Two-mode Dicke model of 10 + 2 qubits

Qubits with Pauli matrices X, Y, Z form groups of N = 10 and 2, and Σₛ sums over group s. They couple to two untruncated modes through q = a + a†, q′ = b + b† and yₛ = ΣₛXᵢ/√Nₛ. In units of a's quantum,
H = a†a + 2.25b†b + 0.5Σ₁Zᵢ + 2Σ₂Zᵢ + 0.6qy₁ + 0.5qy₂ − 0.5q′y₁ + 0.6q′y₂.
Enclose the ground energy E over all spin sectors, and ⟨q²⟩.

Bounds are rounded outwards (lower ones down, upper ones up), and product states' energies are rounded up. Gaps come from the printed numbers.

With |A|² = A†A, a†a = |a − a†|²/4 + q²/4 − 1/2, so the commuting coordinates x = (q, q′, y₁, y₂) have the potential xᵀKx/4, with K = [1, 0, 1.2, 1; 0, 2.25, −1, 1.2; 1.2, −1, 0, 0; 1, 1.2, 0, 0]. The qubits' splittings are Δ = 1, 4. If each group were an oscillator (Holstein–Primakoff), the squared frequencies would be the eigenvalues of diag(1, 2.25, 1, 4)(K + diag(0, 0, 1, 4)), so z⁴ − 23.0625z³ + 103.475z² − 64.3125z − 51.2676 = 0 and z ≈ −0.446, 1.38, 4.82, 17.3. A negative root means that ⟨X⟩ = 0 is unstable at large N, so there is no estimate. A product state with ⟨X⟩ = 0.872, 0.455, and each mode in its best Gaussian state, gives E ≤ −10.352. Ritz's method on 16368 permutation-symmetric states about ⟨X⟩ = 0 gives E ≤ −10.492, a gain of C ≈ 0.140.

From below, subtract |A|²/4 for one operator A on each mode and each qubit, as if the ground state were a Gaussian in x.
For a: A = (a − a†) + 0.81q − 0.023q′ + 1.087y₁ + 0.235y₂. Its commutator leaves (0.81 − 1)/2 = −0.095.
For b: A = 1.5(b − b†) − 0.035q + 1.449q′ − 0.588y₁ + 0.318y₂. Its commutator leaves (2.1735 − 2.25)/2 = −0.03825.
For a qubit of group 1: A = −icY + 1.429(X − y₁/√10) + (0.435q − 0.157q′ + 0.714y₁ − 0.007y₂)/√10. Its own X has the weight 1.429 + (0.714 − 1.429)/10 = 1.3575, so c = 1/1.3575 ≈ 0.73665 makes the commutator supply 0.5Z. In the sum over the group, Σ(X − y/√N)² = N − y² and its cross terms cancel, so the group costs 10(c² + 1.429²)/4 ≤ 6.462.
For a qubit of group 2: A = −icY + 2.147(X − y₂/√2) + (0.391q + 0.352q′ − 0.03y₁ + 2.109y₂)/√2. Its own X has the weight 2.147 + (2.109 − 2.147)/2 = 2.128, so c = 4/2.128 ≈ 1.8797, and the cost is 2(c² + 2.147²)/4 ≤ 4.072.
Let W's rows be the linear forms in x that end each A. What is left of K is
K + diag(0, 0, 1.429², 2.147²) − WᵀW = [0.000569, 0.000008, 0.00009, −0.000794; 0.000008, 0.001317, −0.000329, 0.001156; 0.00009, −0.000329, 0.004032, −0.000193; −0.000794, 0.001156, −0.000193, 0.00533].
That is positive semidefinite, with the nonzero pivots 5.7e-4, 0.0013, 0.0039, 0.0032, so E ≥ −0.095 − 0.03825 − 6.462 − 4.072 = −10.66725.

With more digits, and with parts of W left out:
restriction | lower bound | gap/C | time
no x in the modes' A (adiabatic) | −11.978 | 11 | 20 ms
W diagonal | −12.766 | 16 | 20 ms
no q or q′ in the qubits' A | −10.992 | 3.6 | 20 ms
no y in the modes' A | −11.052 | 4.0 | 20 ms
no restriction | −10.655 | 1.2 | 20 ms

Re-optimized squares give H + 0.05q² ≥ −10.053 and H − 0.05q² ≥ −11.754. Subtracting E ≤ −10.492 and dividing shows 8.78 ≤ ⟨q²⟩ ≤ 25.24 in the ground state, where a's vacuum has 1.

With one thing changed, and C taken afresh in each row:
change | product state's ⟨X⟩ | its energy | oscillator estimate | E | gap/C
mode–qubit couplings × 0.25 | 0, 0 | −9.000000 | −9.023485 | [−9.023433, −9.023413] | 8.5e-4
× 0.5 | 0, 0 | −9.00000 | −9.10546 | [−9.10401, −9.10342] | 0.0057
× 0.75 | 0.426, 0.115 | −9.025 | unstable | [−9.337, −9.312] | 0.087
× 1.5 | 0.978, 0.848 | −17.410 | unstable | [−17.637, −17.467] | 3.0
× 2 | 0.993, 0.95 | −29.006 | unstable | [−29.173, −29.027] | 7.0
each N × 4 | 0.872, 0.455 | −41.411 | unstable | [−41.709, −41.546] | 1.2
each N × 20 | 0.872, 0.455 | −207.059 | unstable | [−207.355, −207.192] | 1.2